Seven quantum particles joined as a network of 15 bonds: bounds from springs

Seven distinguishable particles of mass 1, except that numbers 6 and 7 have mass 10, move in the one-dimensional continuum at zero total momentum. They are bonded along 14, 15, 16, 17, 24, 25, 26, 27, 34, 35, 36, 37, 45, 47, 56, and H = Σpᵢ²/2mᵢ + Σ_bonds v(r), with ħ = 1. Bound the ground-state energy E for v = ln r and v = r⁴.

Bounds are rounded outwards (lower ones down, upper ones up), and the constants in their formulas in the safe direction. Percentages come from the printed numbers.

If the kinetic energy is at least Σap², with each p conjugate to its bond, then E is at least the sum of the lowest levels e(a) of ap² + v. The naive split divides each particle's 1/2m equally among its bonds. Any springs kr²/2 on the bonds give a split that wastes nothing: if their ground state has ⟨r²⟩ = (1/2)D on a bond, then a = kD²/2 and p = Σₗ⟨rₗ·r⟩pₗ/⟨r²⟩ (optimized Hall–Post). In the tables D, a and e are rounded down in turn, and sums count each bond of a row. For k = 1 the normal modes' z = ω² solve (z − 4)²(10z² − 64z + 23)(10z² − 84z + 125) = 0, and are 0.382, 1.93, 4, 4, 6.02, 6.47, so Σω = ΣD ≈ 11.00.
bonds | naive a | D | a
14, 15, 24, 25, 34, 35 | 1/8 + 1/10 = 9/40 | 0.87077 | 0.37912
16, 17, 26, 27, 36, 37 | 1/8 + 1/80 = 11/80 | 0.63132 | 0.19928
45 | 1/10 + 1/10 = 1/5 | 0.82293 | 0.33860
47, 56 | 1/10 + 1/80 = 9/80 | 0.58455 | 0.17084

For v = ln r, scaling gives e(a) ≥ −0.529838 + (ln a)/2. The best springs obey k ∝ 1/D, solved by iteration (0.06 s) and rounded.
bond | naive e | e at k = 1 | tuned k | D | a | e
14 (×6) | −1.2757 | −1.0148 | 0.64 | 1.0135 | 0.3286 | −1.0863
16 (×6) | −1.5220 | −1.3364 | 0.95 | 0.6846 | 0.2226 | −1.2811
45 | −1.3346 | −1.0714 | 0.66 | 0.9839 | 0.3194 | −1.1005
47 (×2) | −1.6223 | −1.4134 | 1 | 0.6491 | 0.2106 | −1.3088
Summing over bonds gives E ≥ −21.3654 (naive), −18.0054 (k = 1) and −17.9225 (tuned k). Parabolas α + 9.48 kr²/2 that touch v lie above it, so envelope theory gives Σα + (1/2)Σω ≤ −22.6683 + 4.8712 × √9.48, and E ≤ −7.6700. A Gaussian with variances sD has ⟨H⟩ ≤ 1.2178/s + 7.5 ln s − 11.063, so E ≤ −17.1969 at s = 0.162. Write it as exp(−ρ²/4s). Any function of this hyperradius ρ sees at most −0.81187∇² + 15 ln ρ − 23.182 in 6 dimensions, the operator that reproduces those terms, so E ≤ −17.3899.
Thus −17.9225 ≤ E ≤ −17.3899. Relative to ⟨T⟩ = 7.5, the three splits fall short by 53%, 8.2% and 7.1%, and the envelope misses by 130%. Tuning the springs closes 13% of the gap left at k = 1.

For v = r⁴, scaling gives e(a) ≥ 1.06036 a^(2/3). The best springs obey k ∝ D, solved by iteration (0.06 s) and rounded.
bond | naive e | e at k = 1 | tuned k | D | a | e
14 (×6) | 0.3922 | 0.5554 | 1 | 0.90964 | 0.41372 | 0.5887
16 (×6) | 0.2824 | 0.3617 | 0.76 | 0.69470 | 0.18339 | 0.3422
45 | 0.3626 | 0.5151 | 0.94 | 0.85099 | 0.34036 | 0.5169
47 (×2) | 0.2471 | 0.3264 | 0.7 | 0.63917 | 0.14298 | 0.2899
Summing over bonds gives E ≥ 4.9044 (naive), 6.6705 (k = 1) and 6.6821 (tuned k). Parabolas α + 1.49 kr²/2 that touch v lie below it, so envelope theory gives Σα + (1/2)Σω ≥ −1.5720 + 5.1602 × √1.49, and E ≥ 4.7268. A Gaussian with variances sD has ⟨H⟩ ≤ 1.2901/s + 28.205 s², so E ≤ 6.8176 at s = 0.284. Functions of its hyperradius see at most −0.86007∇² + 0.58761 ρ⁴ in 6 dimensions, so E ≤ 6.7631.
Thus 6.6821 ≤ E ≤ 6.7631. Relative to the best upper bound, the three splits fall short by 27%, 1.4% and 1.2%, and the envelope misses by 30%. Tuning the springs closes 13% of the gap left at k = 1.